A sum of squares for the transverse-field Ising model on a triangle with three tails

Each site has a spin ½ with Pauli matrices X, Y, Z, and a string is a product of these. Enclose the lowest eigenvalue E₀ of
  (a) H = −2Z₁Z₂ − 2Z₁Z₃ − Z₁Z₄ − 2Z₂Z₃ − Z₂Z₅ − Z₃Z₆ − 3X₁ − 3X₂ − 3X₃ − X₄ − X₅ − X₆
  (b) H = −2Z₁Z₂ − 2Z₁Z₃ − 4Z₁Z₄ − 2Z₂Z₃ − 4Z₂Z₅ − 4Z₃Z₆ − 5X₁ − 5X₂ − 5X₃ − 4X₄ − 4X₅ − 4X₆

Bounds are rounded outwards (lower ones down, upper ones up). Unless stated otherwise, percentages come from the rounded numbers as printed.

(a) Giving each term its own lowest eigenvalue, E₀ ≥ −21. The aim is to write the energy as a constant plus squares A†A, whose means cannot be negative. H is unchanged by the site permutations (1 2 3)(4 5 6) and (1 2)(4 5). Average the ground state over the group that these generate, and write ≃ between operators that then have equal means. Then H ≃ −6Z₁Z₂ − 3Z₁Z₄ − 9X₁ − 3X₄. In A†A, two strings with real coefficients leave a cross term only if they commute, and a relative factor i reverses that. Take
  A₁ = Z₂Z₃ − 2Z₃Z₆ + 2iZ₃Y₆
    A₁†A₁ = 9 − 4Z₂Z₆ − 8X₆ ≃ 9 − 4Z₁Z₅ − 8X₄
  A₂ = 4 − 2Z₁Z₂ − Z₁Z₄ − 3X₁
    A₂² = 30 − 16Z₁Z₂ − 8Z₁Z₄ − 24X₁ + 4Z₂Z₄ ≃ 30 − 16Z₁Z₂ − 8Z₁Z₄ − 24X₁ + 4Z₁Z₅
Let W = 3A₁†A₁ + 3A₂², and compare it with the energy term by term:
operator | coefficient in W | in 8H
Z₁Z₂ | 3·(−16) = −48 | −48
Z₁Z₄ | 3·(−8) = −24 | −24
X₁ | 3·(−24) = −72 | −72
X₄ | 3·(−8) = −24 | −24
Z₁Z₅ | 3·(−4) + 3·4 = 0 | 0
1 | 3·9 + 3·30 = 117 | 0
So 8H ≃ W − 117. As ⟨W⟩ ≥ 0, E₀ ≥ −117/8 = −14.625.

For an upper bound, start from the state with X₁ = X₂ = X₃ = X₄ = X₅ = X₆ = 1. With c = cos θ and s = sin θ, U = exp(iθG/2) has U†PU = cP + i·sPG if P anticommutes with G. Apply U in turn for
  G = Z₂Y₃, c₁ = 24/25, s₁ = 7/25
  G = Y₁Z₃, c₂ = 12/13, s₂ = 5/13
  G = Z₁Y₂, c₃ = 12/13, s₃ = 5/13
  G = Z₂Y₅, c₄ = 24/25, s₄ = 7/25
Only products of the fixed strings have nonzero means in the starting state, so ⟨Z₁Z₂⟩ = s₁s₂c₃ + c₁s₃ = 396/845, ⟨Z₁Z₃⟩ = s₂ = 5/13, ⟨Z₁Z₄⟩ = ⟨Z₃Z₆⟩ = 0, ⟨Z₂Z₃⟩ = s₁c₃ + c₁s₂s₃ = 1692/4225, ⟨Z₂Z₅⟩ = s₄ = 7/25, ⟨X₁⟩ = c₂c₃ = 144/169, ⟨X₂⟩ = c₁c₃c₄ − s₁s₂s₃c₄ = 85656/105625, ⟨X₃⟩ = c₁c₂ = 288/325, ⟨X₄⟩ = ⟨X₆⟩ = 1, ⟨X₅⟩ = c₄ = 24/25. This gives ⟨H⟩ = −2·(396/845) − 2·(5/13) − 2·(1692/4225) − 7/25 − 3·(144/169) − 3·(85656/105625) − 3·(288/325) − 1 − 24/25 − 1 ≤ −13.3949.

Hence −14.625 ≤ E₀ ≤ −13.3949, a gap of 9.2% of the trial energy's depth below the spectrum's mean (at 0). Numerically (uncertified) E₀ ≈ −13.8133, so the lower bound has 66% of the slack. Of the unrounded lower bound's slack in the ground state, in shares rounded to add up, the squares in turn hold 24%, 76%.

(b) Term by term, E₀ ≥ −45. Average as before. Then H ≃ −6Z₁Z₂ − 12Z₁Z₄ − 15X₁ − 12X₄. Take
  A₁ = 9 − 3Z₁Z₂ + Z₁Z₃ − 9X₂ − 3iY₂Z₃ − 4iZ₂Y₅
    A₁†A₁ = 197 − 54Z₁Z₂ + 18Z₁Z₃ − 162X₂ − 60Z₂Z₃ + 72Y₂Y₅ ≃ 197 − 96Z₁Z₂ − 162X₁ + 72Y₁Y₄
  A₂ = 6Z₂ − 8Z₅ − 3iY₂ + 6iY₅
    A₂†A₂ = 145 − 96Z₂Z₅ − 36X₂ − 96X₅ − 36Y₂Y₅ ≃ 145 − 96Z₁Z₄ − 36X₁ − 96X₄ − 36Y₁Y₄
Let W = A₁†A₁ + 2A₂†A₂:
operator | in W | in 16H
Z₁Z₂ | −96 | −96
Z₁Z₄ | 2·(−96) = −192 | −192
X₁ | −162 + 2·(−36) = −234 | −240
X₄ | 2·(−96) = −192 | −192
Y₁Y₄ | 72 + 2·(−36) = 0 | 0
1 | 197 + 2·145 = 487 | 0
So 16H ≃ W − 487 − 6X₁. As ⟨W⟩ ≥ 0 and no string's mean exceeds 1 in size, E₀ ≥ (−487 − 6)/16 = −493/16 = −30.8125.

For an upper bound, start from the state with X₁ = X₂ = X₃ = X₄ = X₅ = X₆ = 1. Apply U in turn for
  G = Y₂Z₅, c₁ = 12/13, s₁ = 5/13
  G = Z₃Y₆, c₂ = 12/13, s₂ = 5/13
  G = Z₁Y₄, c₃ = 12/13, s₃ = 5/13
Then ⟨Z₁Z₂⟩ = ⟨Z₁Z₃⟩ = ⟨Z₂Z₃⟩ = 0, ⟨Z₁Z₄⟩ = s₃ = 5/13, ⟨Z₂Z₅⟩ = s₁ = 5/13, ⟨Z₃Z₆⟩ = s₂ = 5/13, ⟨X₁⟩ = ⟨X₄⟩ = c₃ = 12/13, ⟨X₂⟩ = ⟨X₅⟩ = c₁ = 12/13, ⟨X₃⟩ = ⟨X₆⟩ = c₂ = 12/13. This gives ⟨H⟩ = −4·(5/13) − 4·(5/13) − 4·(5/13) − 5·(12/13) − 5·(12/13) − 5·(12/13) − 4·(12/13) − 4·(12/13) − 4·(12/13) = −384/13 ≤ −29.5384.

Hence −30.8125 ≤ E₀ ≤ −29.5384, a gap of 4.3% of the trial energy's depth below the spectrum's mean (at 0). Numerically E₀ ≈ −30.4572, so the upper bound has 72% of the slack. The squares hold 75%, 7%, and the leftover terms 18%.